Bottom of the lowest band, from local energies, in a face-centred cubic lattice with space group Fm3̄m

A particle in the infinite continuum has H = −∇² + V, where

V = −10 C₁
C₁ = cos x cos y cos z

Lengths are in units of a/2π and energies of (2πħ/a)²/2m, for a cube of side a. Reciprocal vectors G = (h, j, l) have integer entries that are all even or all odd, and |G|² = h² + j² + l². Bound the least energy E₀, which is measured from V's mean. “+ cyclic” adds the two images, under x → y → z → x, of all the terms before it in its sum.

Bounds are rounded outwards (lower ones down, upper ones up). Percentages come from the printed numbers.

Term by term, V ≥ v = −(10×1) = −10. To improve on E₀ ≥ −10, write H = (∇ + ∇S)†·(∇ + ∇S) + ε, with S real and periodic. Here ε = V + ∇²S − |∇S|² is the local energy of exp(−S). The first term is nonnegative and annihilates exp(−S), so min ε ≤ E₀ ≤ max ε (Barta).

Build S from C₁. Each symmetrized wave C below has −∇²C = tC, so its coefficient in ∇Cᵢ·∇Cⱼ is that in CᵢCⱼ times (tᵢ + tⱼ − t)/2.

wave | t | size at most
C₁ | 3 | 1
C₂ = cos 2x + cos 2y + cos 2z | 4 | 3
C₃ = cos(2x + 2y) + cos(2x − 2y) + cyclic | 8 | 6
C₄ = cos 2x cos 2y cos 2z | 12 | 1

C₁² = 1/8 + (1/8) C₂ + (1/16) C₃ + (1/8) C₄, so |∇C₁|² = 3/8 + (1/8) C₂ − (1/16) C₃ − (3/8) C₄

For S = s₁C₁, ε has mean −0.375 s₁², and its terms include C₁ times −10 − 3 s₁.

The coefficient −10/3 would make ∇²S cancel V. Tuned for a term-by-term estimate, S = −C₁ gives
ε = −0.375 − 7 C₁ − 0.125 C₂ + 0.0625 C₃ + 0.375 C₄.
The waves add up to at most 8.125 in size, so E₀ ≥ −8.50.

Tuned for the true minimum, S = −1.8 C₁ gives
ε = −1.215 − 4.6 C₁ − 0.405 C₂ + 0.2025 C₃ + 1.215 C₄.
Subdivision proves −4.88 ≤ ε ≤ 4.7 everywhere.

Since min ε is concave in S, it can be maximized numerically, and then proved by subdivision. The listed waves join S in order of their terms' sizes in the last ε above. The shortfall is measured from the upper end of −3.9409 ≤ E₀ ≤ −3.9408, which Ritz's method and a Schur complement give in 992 fully symmetric functions (the ground state is positive, so it has that symmetry).

waves in S | rounded coefficient of C₁ | E₀ ≥ | relative shortfall | time
C₁ | −1.8 | −4.88 | 24% | 56 ms
+ C₂, C₃ | −2.3 | −4.27 | 8.4% | 0.6 s
+ C₄ | −2.4 | −4.22 | 7.1% | 0.7 s
+ 4 more from the previous row's ε | −2.6 | −4.034 | 2.4% | 0.6 s

The dual of the first row minimizes the energy over densities subject only to the uncertainty relation ⟨−∇²⟩ ≥ (9/4) ⟨C₁⟩²/⟨3/8 + (1/8) C₂ − (1/16) C₃ − (3/8) C₄⟩. These means are uncertified:

mean of | relaxed density | ground state
C₁ | 0.67 | 0.65
−∇² | 1.8 | 2.6

Second-order perturbation theory gives −10²×(1/8)/3 ≈ −4.167, which is provably too low, by about 5.7% of |E₀|.